Bounds on the spin states of a linear trimer of e_g ions with six electrons

The cluster has six orbitals and six electrons, with model parameters in eV:
- ions A and C: orbitals z² and x²−y² at ε = 0, with x²−y² raised by 0.5; U = 1.5, J = 0.3
- ion B: orbitals z² and x²−y² at ε = −2, with x²−y² raised by 0.5; U = 1.5, J = 0.3
Each atom has Σ εᵢnᵢ + U Σ nᵢ↑nᵢ↓, plus Kanamori's (U − 5J/2)nᵢnⱼ − 2J Sᵢ·Sⱼ + J(c†ᵢ↑c†ᵢ↓cⱼ↓cⱼ↑ + h.c.) for each pair of its orbitals. The hopping −t Σσ (c†ᵢσ cⱼσ + h.c.) has t = 1.4 for A(z²)–B(z²) and B(z²)–C(z²); t = 0.35 for A(x²−y²)–B(x²−y²) and B(x²−y²)–C(x²−y²).

E(S) is this finite model's lowest energy with total spin S, measured from −1.4 eV, the rounded minimum without hopping. Which spin is lowest, and how much of the Hilbert space does a proof need?

Bounds are rounded outwards (lower ones down, upper ones up, after a tiny safety margin that can shift even round values). Unless stated otherwise, differences and percentages come from the printed numbers.

Write n(s) for an atom with n electrons and spin s. The atomic multiplets used below are
- A and C: 0(0) at 0; 1(1/2) at 0 and 0.5; 2(1) at 1.1; 2(0) at 1.417; 3(1/2) at 3.5
- B: 1(1/2) at −1.5; 2(1) at −2.9; 2(0) at −2.3 and −1.417; 3(1/2) at −2.5 and −2; 4(0) at −1

Sort the states of spin S into classes by the multiplet on each atom, merging classes that differ by a symmetry of the bond pattern. If a state's parts have lengths xₖ, then ⟨H⟩ ≥ Σ fₖxₖ² − 2Σ τₖₗxₖxₗ, where fₖ is class k's atomic energy and τₖₗ, for l < k, is the norm of the hopping between two classes. So this comparison matrix's lowest eigenvalue bounds E(S) from below. H also conserves the parity of the electron count in each of {A(z²), B(z²), C(z²)} and {A(x²−y²), B(x²−y²), C(x²−y²)}, so each parity sector can have its own matrix, and E(S) is at least the least of their bounds. Numerically a lowest state lies in (even, even) for S = 0 and (odd, odd) for S = 1 and 2. There the matrix has 52 classes for S = 0, 45 classes for S = 1 and nine classes for S = 2, of which the table lists the main ones.

class | A B C | f | τ to earlier rows, S = 0 | τ to earlier rows, S = 1 | τ to earlier rows, S = 2 | x² at the bound, S = 1 | true weight
1 | 2(1) 3(1/2) 1(1/2) | 0 | – | no such state | no such state | – | –
2 | 1(1/2) 4(0) 1(1/2) | 0.4 | 0.606 to 1 | no such state | no such state | – | –
3 | 2(1) 3(1/2) 1(1/2) | 1.1 − 2.5 + 0.5 + 1.4 = 0.5 | no such state | – | – | 0.222 | 0.172
4 | 2(1) 3(1/2) 1(1/2) | 1.1 − 2 + 1.4 = 0.5 | no such state | – | – | 0.126 | 0.239
5 | 2(1) 2(1) 2(1) | 0.7 | no such state | 2.21 to 3, 0.553 to 4 | 1.71 to 3, 0.429 to 4 | 0.134 | 0.170
6 | 2(0) 3(1/2) 1(1/2) | 0.817 | 1.91 to 2 | no such state | no such state | – | –
7 | 1(1/2) 4(0) 1(1/2) | 0.9 | no such state | 0.429 to 3, 1.71 to 4 | no such state | 0.049 | 0.099
8 | 2(1) 2(1) 2(0) | 1.017 | 1.35 to 1, 0.429 to 6 | no such state | no such state | – | –
9 | 2(1) 2(0) 2(1) | 1.3 | no such state | 1.40 to 3, 0.350 to 4 | 1.40 to 3, 0.350 to 4 | 0.043 | <10⁻⁵
10 | 2(1) 4(0) 0(0) | 1.5 | no such state | 0.495 to 3, 1.98 to 4 | no such state | 0.033 | 0.065
11 | 2(0) 4(0) 0(0) | 1.817 | 1.98 to 6 | no such state | no such state | – | –
12 | 3(1/2) 2(1) 1(1/2) | 2.5 | no such state | 1.40 to 3 | 1.40 to 3 | 0.048 | 0.016
13 | 2(0) 2(0) 2(0) | 2.817 | 2.60 to 6 | no such state | no such state | – | –
14 | 3(1/2) 1(1/2) 2(1) | 4.5 | no such state | 2.21 to 5, 1.40 to 9, 1.40 to 12 | 1.71 to 5, 1.40 to 9, 1.40 to 12 | 0.060 | 0.035
the rest | … | … | … | … | … | 0.285 | 0.204

With their entries unrounded, the whole matrices' lowest eigenvalues are at least −3.462, −4.326 and −2.562. Next, keep all states below a cut in f. Alone they give an upper bound. Keeping their coupling to the rest, whose own block is replaced by floors from its comparison matrix, gives a lower bound. For S = 1 the cuts keep 26, 108, 173 and 189 of 189 states. The last row is a verified diagonalization, and the others took 1.2 s in all.

method | E(0) | E(1) | E(2)
classes by charge alone | ≥ −5.251 | ≥ −5.025 | ≥ −2.893
classes by multiplet | ≥ −3.531 | ≥ −4.326 | ≥ −2.562
classes by multiplet and parity | ≥ −3.531 | ≥ −4.326 | ≥ −2.562
cut at 1 eV | [−3.531, −1.699] | [−4.326, −1.879] | [−2.510, −1.170]
cut at 3 eV | [−3.517, −2.981] | [−3.506, −2.758] | [−2.488, −1.953]
cut at 6 eV | [−3.243, −3.229] | [−3.260, −3.244] | [−2.488, −2.487]
cut at 10 eV | [−3.242, −3.241] | [−3.260, −3.259] | [−2.488, −2.487]
all states | [−3.2418, −3.2417] | [−3.2598, −3.2597] | [−2.4871, −2.4870]

For S = 1 the multiplet bound in the sector shown misses the last row's upper end by 1.0663 eV, or 33% of |E(1)|, which measures the gain from hopping. Making the true state's couplings between classes all negative accounts for 23% of the unrounded slack; that part is interference around loops of classes. The ground state is a triplet, as the same diagonalization puts the spins not shown at or above 0.69 eV, and the singlet is 17.9 to 18.1 meV higher. Given its upper bound, the rows down to the cut at 6 eV already exclude the other spins shown.

With every hopping scaled, the bound by multiplet and parity and a numerical eigenvector give these brackets.

factor | E(0) | E(1) | E(2) | width/|E(1)|
0.25 | [−0.290, −0.279] | [−0.365, −0.235] | [−0.1717, −0.1705] | 55%
0.5 | [−1.173, −1.117] | [−1.546, −1.115] | [−0.792, −0.756] | 39%
1.5 | [−6.096, −5.519] | [−7.269, −5.530] | [−4.456, −4.342] | 31%
2 | [−8.738, −7.858] | [−10.275, −7.861] | [−6.399, −6.249] | 31%